Weighted clusters for the spin-1/2 Heisenberg model in a field on a partly bond-decorated Cairo pentagonal lattice, J = (1, 0.6), h = 1.2

Spins 1/2 sit on the infinite Cairo pentagonal lattice with an extra site on each bond of one kind. Its 2D cell has eight sites (A1, A2, B1 to B4, C1, C2), and B4(0,1) is B4 shifted by (0,1) cells. Each cell's twelve bonds form two symmetry classes:
class 1, J₁ = 1: A1–B1, A1–B2, A1–B3, A1–B4(0,1), A2–B1, A2–B2(−1,−1), A2–B3(−1,0), A2–B4 (original bonds, making a connected net)
class 2, J₂ = 0.6: B1–C1, B2–C1(1,0), B3–C2, B4–C2 (making three-site paths)
H = Σ J Sᵢ·Sⱼ − h Σ Sᶻᵢ counts each bond once, with h = 1.2 and ħ = 1. Bound the ground-state energy per site, e.

Bounds are rounded outwards (lower ones down, upper ones up), and the levels in the term-by-term sum down. Unless stated otherwise, gaps and percentages come from the printed numbers.

Let c₁, c₂ be the means of ⟨S·S⟩ over each class and m(A), m(B), m(C) those of ⟨Sᶻ⟩ over each letter's sites. Then e = c₁ + 0.3 c₂ − 0.3 m(A) − 0.6 m(B) − 0.3 m(C). Let each bond take the field 0.3 |J| from an A site, (6/13)|J| from a B site and |J| from a C site. One bond splits by its total Sᶻ, with levels −0.25 ± √(0.5² + (21/260)²), −17/130, 41/65 in class 1; −0.15 ± √(0.3² + (21/130)²), −15/52, 153/260 in class 2. Term by term, e ≥ −0.7565 − (1/2) × 0.4908 = −1.0019.

Any state bounds e from above. These repeat a unit along the given cell vectors, perhaps with commuting or disjoint gates on top, so that interval arithmetic can evaluate them on the infinite lattice.
optimized unit | repeated by | e ≤
eight unentangled spins | (1,0) (0,1) | −0.5016
eight spins with 12 commuting gates exp(−iθSᶻSᶻ), one a bond, in local axes | (1,0) (0,1) | −0.5838
one 16-site cluster | (1,1) (1,−1) | −0.5755
one 16-site cluster joined by three 4-site and one 3-site gate | (1,1) (1,−1) | −0.5980

For Anderson's cluster bound, spread one cell's total couplings, 8 for c₁, 2.4 for c₂, −2.4 for m(A), −4.8 for m(B) and −2.4 for m(C), over the matching terms in a cluster, to make an operator W. Averaged over its symmetry copies, ⟨W⟩ = 8e in the ground state, so e ≥ λ/8 for its lowest eigenvalue λ. The weights can be tuned, and other terms added with weights that cancel over equivalent places, since neither changes that average. These are six of 50 clusters tried with tuned weights, each the best trade-off of bound and simplicity in its size range, except IV, picked as a weaker contrast:
I, a class-1 bond with three of its five neighbours: A1, B1, C1, B3, A2
II, a class-1 bond with its five neighbours: A1, B1, C1, B3, B4(0,1), A2, B2
III, a class-1 bond with its five neighbours and two further sites: A1, B1, C1, B3, B4(0,1), A2, B2, C2, A2(0,1)
IV, C1 with its two neighbours and eight further sites: C1, B1, B2(−1,0), A1, A2, A1(−1,0), A2(0,1), B3(−1,0), B4(0,1), C2(−1,0), C2(0,1)
V, a class-1 bond with its five neighbours and five further sites: A1, B1, C1, B3, B4(0,1), A2, B2, C2, B4, B2(−1,0), A2(0,1), A2(1,0)
VI, a hexagon with its seven neighbours and one further site: A1, B1, A2, B4, C2, B3, C1, A1(0,−1), A2(1,0), B2(0,−1), B2, B2(−1,−1), B3(−1,0), B4(0,1)

The table has certified lower bounds on e, with the number of free weights in brackets. The gap is from a row's best bound to the best trial state's energy, relative to that energy's magnitude, 0.5980.
cluster | sites | bonds by class | equal weights | tuned weights | added pair terms | added three-site terms | gap | seconds
I | 5 | 3+1 | −0.7366 | −0.6890 (4) | −0.6874 (10) | −0.6874 (16) | 15% | 0.1
II | 7 | 5+1 | −0.7794 | −0.6389 (8) | −0.6337 (26) | −0.6331 (61) | 5.9% | 0.5
III | 9 | 6+2 | −0.6973 | −0.6313 (12) | −0.6232 (54) | −0.6219 (199) | 4.0% | 5
IV | 11 | 8+4 | −0.6550 | −0.6528 (4) | −0.6528 (12) | −0.6527 (22) | 9.1% | 3
V | 12 | 9+4 | −0.6877 | −0.6245 (20) | −0.6157 (106) | not run | 3.0% | 21
VI | 14 | 12+3 | −0.6837 | −0.6210 (12) | −0.6134 (66) | not run | 2.6% | 46
On VI, tuned weights close 73% of the gap from −0.6837 and added pair terms 8.9%. The 9 sites of III beat the 11 of IV by 0.0308.

Number the sites of VI from 1 to 14. Each row's terms share its weight evenly.
for | terms | equal weight | mean in a ground state of that W | tuned weight
c₁ | 1–2, 2–3 | 4/3 | −0.394 | 3.3
c₁ | 1–6, 3–4 | 4/3 | −0.295 | 1.81
c₁ | 1–11, 3–12 | 4/3 | −0.318 | 1.13
c₁ | 1–14, 3–13 | 4/3 | −0.318 | 1.13
c₁ | 4–8, 6–9 | 4/3 | −0.380 | 0.6
c₁ | 8–10, 9–10 | 4/3 | −0.394 | 0.03
c₂ | 2–7 | 0.8 | 0.021 | 1.07
c₂ | 4–5, 5–6 | 1.6 | −0.255 | 1.33
m(A) | 1, 3 | −1.2 | −0.147 | −2.13
m(A) | 8, 9 | −1.2 | 0.151 | −0.27
m(B) | 2 | −0.6 | 0.220 | −2.49
m(B) | 4, 6 | −1.2 | 0.085 | −2.02
m(B) | 10 | −0.6 | 0.105 | 0.01
m(B) | 11, 12 | −1.2 | 0.425 | −0.15
m(B) | 13, 14 | −1.2 | 0.425 | −0.15
m(C) | 5 | −1.2 | 0.320 | −1.48
m(C) | 7 | −1.2 | 0.477 | −0.92
Equal weights let m(B) be 0.085 on site 4 but 0.425 on the equivalent site 13. Tuning gives these two terms the weights −1.0 and −0.075, and both means become 0.324 in a mixture of the tuned W's lowest states. For total Sᶻ = 0, 1, 2, 3, 4, W's lowest levels are −4.8270, −4.9208, −4.9681, −4.9674, −4.9360, and no other sector goes below the least of them. With these rounded weights, interval Cholesky factorization proves W ≥ −4.9681, so e ≥ −0.6211. The table's −0.6210 comes from a separate certificate, with the weights tuned to seven decimals.

That optimum still tells apart operators that the lattice makes equivalent. Added terms equalize the sets (a), (b) and (c) in turn, each the best of up to four tried, using seven of the 54 further free weights.
set | added terms | mean just before its turn | weight
(a) | SˣSˣ + SʸSʸ on 1–4, 3–6 | −0.099 | 0.326
(a) | SˣSˣ + SʸSʸ on 4–9, 6–8 | −0.128 | −0.048
(a) | SˣSˣ + SʸSʸ on 8–12, 9–11 | −0.211 | −0.278
(b) | SˣSˣ + SʸSʸ on 1–12, 3–11 | −0.116 | 0.214
(b) | SˣSˣ + SʸSʸ on 8–13, 9–14 | −0.193 | −0.214
(c) | SˣSˣ + SʸSʸ on 2–4, 2–6 | 0.105 | −0.224
(c) | SˣSˣ + SʸSʸ on 2–13, 2–14 | 0.113 | −0.005
(c) | SˣSˣ + SʸSʸ on 4–10, 6–10 | 0.100 | −0.259
(c) | SˣSˣ + SʸSʸ on 4–12, 6–11 | 0.108 | −0.1
(c) | SˣSˣ + SʸSʸ on 11–14, 12–13 | 0.139 | 0.588
The 17 earlier weights are now 2.589, 2.104, 1.107, 1.126, 0.939, 0.135, 0.887, 1.513, −1.88, −0.52, −1.863, −2.783, −0.155, −0.015, 0.016, −1.607, −0.793. With this rounding, W ≥ −4.9253, so e ≥ −0.6157, a gain of 0.0054. With unrounded weights, the three steps bring 54%, 21% and 25% of the gain. The table's −0.6134 comes from a separate certificate, with all 66 free weights tuned to seven decimals.

The best lower bound is the table's entry for VI with added pair terms, whose certificate isn't printed. So −0.6134 ≤ e ≤ −0.5980, which is 0.0964 to 0.1118 below the unentangled state's −0.5016. Diagonalizing 16 sites with periods (1,1) (1,−1) gives an uncertified −0.6146, which the lower bound rules out for the infinite lattice.
uncertified mean | optimum of cluster VI | best trial state | difference × coefficient in e
c₁ | −0.3404 | −0.3351 | 0.0053
c₂ | 0.0912 | 0.1023 | 0.0033
m(A) | −0.1435 | −0.1770 | 0.0101
m(B) | 0.3397 | 0.3463 | −0.0040
m(C) | 0.4650 | 0.4631 | 0.0006
The last column adds up to 0.0153, which differs from cluster VI's gap of 0.0154 owing to rounding.

Retuning cluster V, without added terms, at other values of h gives these bounds, beside some of its uncertified means:
h | e ≥ | m(A) | m(B) | m(C)
0.45 | −0.5065 | −0.02 | 0.10 | 0.10
0.7 | −0.5302 | −0.04 | 0.15 | 0.19
0.95 | −0.5706 | −0.09 | 0.26 | 0.36
1.45 | −0.6850 | −0.11 | 0.32 | 0.46
1.7 | −0.7501 | −0.06 | 0.33 | 0.48
2.2 | −0.8938 | 0.02 | 0.36 | 0.49
Used as a trial state at another h, the original ground state has energy e + (−0.25 m(A) − 0.5 m(B) − 0.25 m(C))(h − 1.2), which can't be below that row's bound. Since e ≤ −0.5980, h = 2.2 gives 0.25 m(A) + 0.5 m(B) + 0.25 m(C) ≤ (−0.8938 + 0.5980)/(−1) ≤ 0.296 and h = 0.7 gives 0.25 m(A) + 0.5 m(B) + 0.25 m(C) ≥ (−0.5302 + 0.5980)/0.5 ≥ 0.135.